A Delsarte–Yudin test of an eigenspace embedding of the M22 graph as a ground state of 1/(r² + 1) on S⁵⁴

N = 77 classical particles lie on the unit sphere in ℝ⁵⁵, and r is the chord between two. The energy E sums 1/(r² + 1) over all 2926 pairs, and E₀ is its minimum. The candidate is the vertices of the M22 graph, which is distance-regular with intersection array {16, 15; 1, 4}, projected on the eigenspace 2 of its adjacency matrix and normalized.

Bounds are rounded outwards (lower ones down, upper ones up). Unlike other decimals, differences from a bound (also as percentages) use its printed value.

A vertex has 16, 60 others at graph distances 1, 2. The eigenvalue equation for the inner products t_i at distance i reads 16t₁ = 2, 1 + 15t₂ = 2t₁, so they are 1/8, −1/20. Their squares sum to 7/5 over all vertices, which confirms the dimension 77/(7/5) = 55.

With t = x·y = 1 − r²/2, a pair has f(t) = 1/(3 − 2t). The zonal polynomials of S⁵⁴ are P₁ = t, P₂ = (55t² − 1)/54, P₃ = (19t³ − t)/18, … Decimals are calculated from unrounded values, and then rounded.
t | partners n | f | P₂ | P₃
−1/20 | 60 | 10/31 | −23/1440 | 127/48000
1/8 | 16 | 4/11 | −1/384 | −5/1024
So E/N = ½ Σ n f = 4292/341. The candidate's structure factors S_k = 1 + Σ n P_k are S₁ = 0, S₂ = 0, S₃ = 1729/1600, so it's a 2-design. Any configuration's S_k are sums of squares, and for h = Σ c_k P_k,
2E/N = 77c₀ − h(1) + Σ n (f − h) + Σ_(k≥1) c_k S_k.
A bound needs h ≤ f and c₁, c₂, … ≥ 0.

Interpolating f at its own −1/20, −1/20, 1/8, 1/8 gives Newton coefficients 10/31, 200/961, 1600/10571, 12800/116281, and h = 0.3360324 + 0.2279451 P₁ + 0.1459036 P₂ + 0.1042846 P₃. It proves E₀/N ≥ 12.5301, and misses the candidate by (c₃S₃)/2 ≈ 0.056.

In an ideal 2-design, the 76 partners would have Σt = −1, Σt² = 2/5. Radau quadrature puts them at −1 and the root of 125t + 1, that is at −1, −0.008, with weights 0.4, 75.6. Let h touch f nearby. The divided differences of f at −1, 0, 0 are
order 0: 1/5, 1/3, 1/3
order 1: 2/15, 2/9
order 2: 4/45
Newton's products expand as
t + 1 = 1 + P₁
(t + 1)t = 1/55 + P₁ + (54/55) P₂
So h = 829/2475 + (2/9) P₁ + (24/275) P₂. The slack f − h = (4/45)(t + 1)t²/(3/2 − t) is nonnegative on [−1, 1). Hence E₀/N ≥ (77c₀ − h(1))/2 = (77 × 829/2475 − 29/45)/2, and
12.5733 ≤ E₀/N ≤ 12.5866.

These bounds differ by 0.0133, which is 7.2% of the 0.185 saved over random positions. Of the slack, 31.0% comes from t = −1/20 and 69.0% from t = 1/8.

Lower degrees give 12.556 (degree 1, contacts at −0.013).